Inner projections for two particles in a two-dimensional trap, with dipolar repulsion

Two particles in ℝ² have H = ½(p₁² + p₂² + r₁² + r₂²) + V in oscillator units, with V = 200/r³ at distance r. E is the second level with relative angular momentum 5 (as for polarized fermions) and an unexcited centre of mass.

Bounds are rounded outwards (lower ones down, upper ones up). Gaps come from the printed numbers.

Write the state as f(r) times the free r⁵ exp(−r²/4). On f, H = 7 + K + V, and means ⟨…⟩ have the weight r¹¹ exp(−r²/2). Here Krᵏ = k rᵏ − k(k + 10) rᵏ⁻², so Kr = −11/r + r and Kr² = −24 + 2r². Its levels are 0, 2, 4, 6, 8, … ⟨Krᵏ⟩ = 0 and ⟨r⟩ = μ = (693/256)√(π/2) ≈ 3.392761 give ⟨r⁻¹⟩ = (1/11)μ, ⟨r²⟩ = 12, ⟨r³⟩ = 13μ, ⟨r⁴⟩ = 168, ⟨r⁵⟩ = 195μ, ⟨r⁶⟩ = 2688 and ⟨r⁷⟩ = 3315μ.

Schwarz's inequality gives V ≥ |g⟩⟨g|/⟨g²/V⟩ for any g. Choosing g = (K − ε)f makes this weaker repulsion solvable: it lifts as many of K's levels above ε as the quadratic form G = ⟨fg⟩ + ⟨g²/V⟩ has negative directions. Try f = 1 − (1/12)r², with Kf = 2 − (1/6)r² and 1/V = r³/200:
⟨f²⟩ = ⟨1 − (1/6)r² + (1/144)r⁴⟩ = 1 − 2 + 7/6 = 1/6
⟨r³f²⟩ = ⟨r³ − (1/6)r⁵ + (1/144)r⁷⟩ = 13μ − (65/2)μ + (1105/48)μ = (169/48)μ.
So G ≈ 0.0597267(ε − 2)² − 0.166667(ε − 2), negative from 2.000 to 4.790. K's next level is 4, so this proves only E − 7 ≥ 4.

At ε = 5.42, two of three levels must be lifted:
f = 1 − 0.43908r + 0.046162r²
g ≈ 4.82988/r − 6.52789 + 1.94073r − 0.157874r² (used unrounded)
⟨fg⟩ ≈ −0.04528
⟨g²/V⟩ ≈ 0.02248;
f = 1 − 0.62012r + 0.089555r²
g = 6.82132/r − 7.56932 + 2.7409304r − 0.3062781r²
⟨fg⟩ ≈ −0.00917951
⟨g²/V⟩ ≈ 0.00917733.
G ≈ [[−0.02280, −1.09×10⁻⁶], [−1.09×10⁻⁶, −0.00000218]] is negative definite, so E − 7 ≥ 5.42. Bazley's projection on 2, 3, 4, 8 and 16 of K's eigenfunctions gives 4.000, 5.664, 5.72311, 5.723714 and 5.723747539.

Building f from the first n of 1, r, r², …, with Rayleigh–Ritz in the same, encloses E − 7. Gaps are relative to V's shift of this level, about 3.72.
n | lower | upper | gap | time
3 | 5.42 | 7.72 | 62% | 10 ms
4 | 5.65 | 6.05 | 11% | 20 ms
6 | 5.723706 | 5.723776 | 0.0019% | 20 ms
8 | 5.72374749 | 5.72374771 | 5.9×10⁻⁶% | 30 ms
12 | 5.72374754557 | 5.72374754603 | 1.2×10⁻⁸% | 60 ms
So 12.72374754557 ≤ E ≤ 12.72374754603.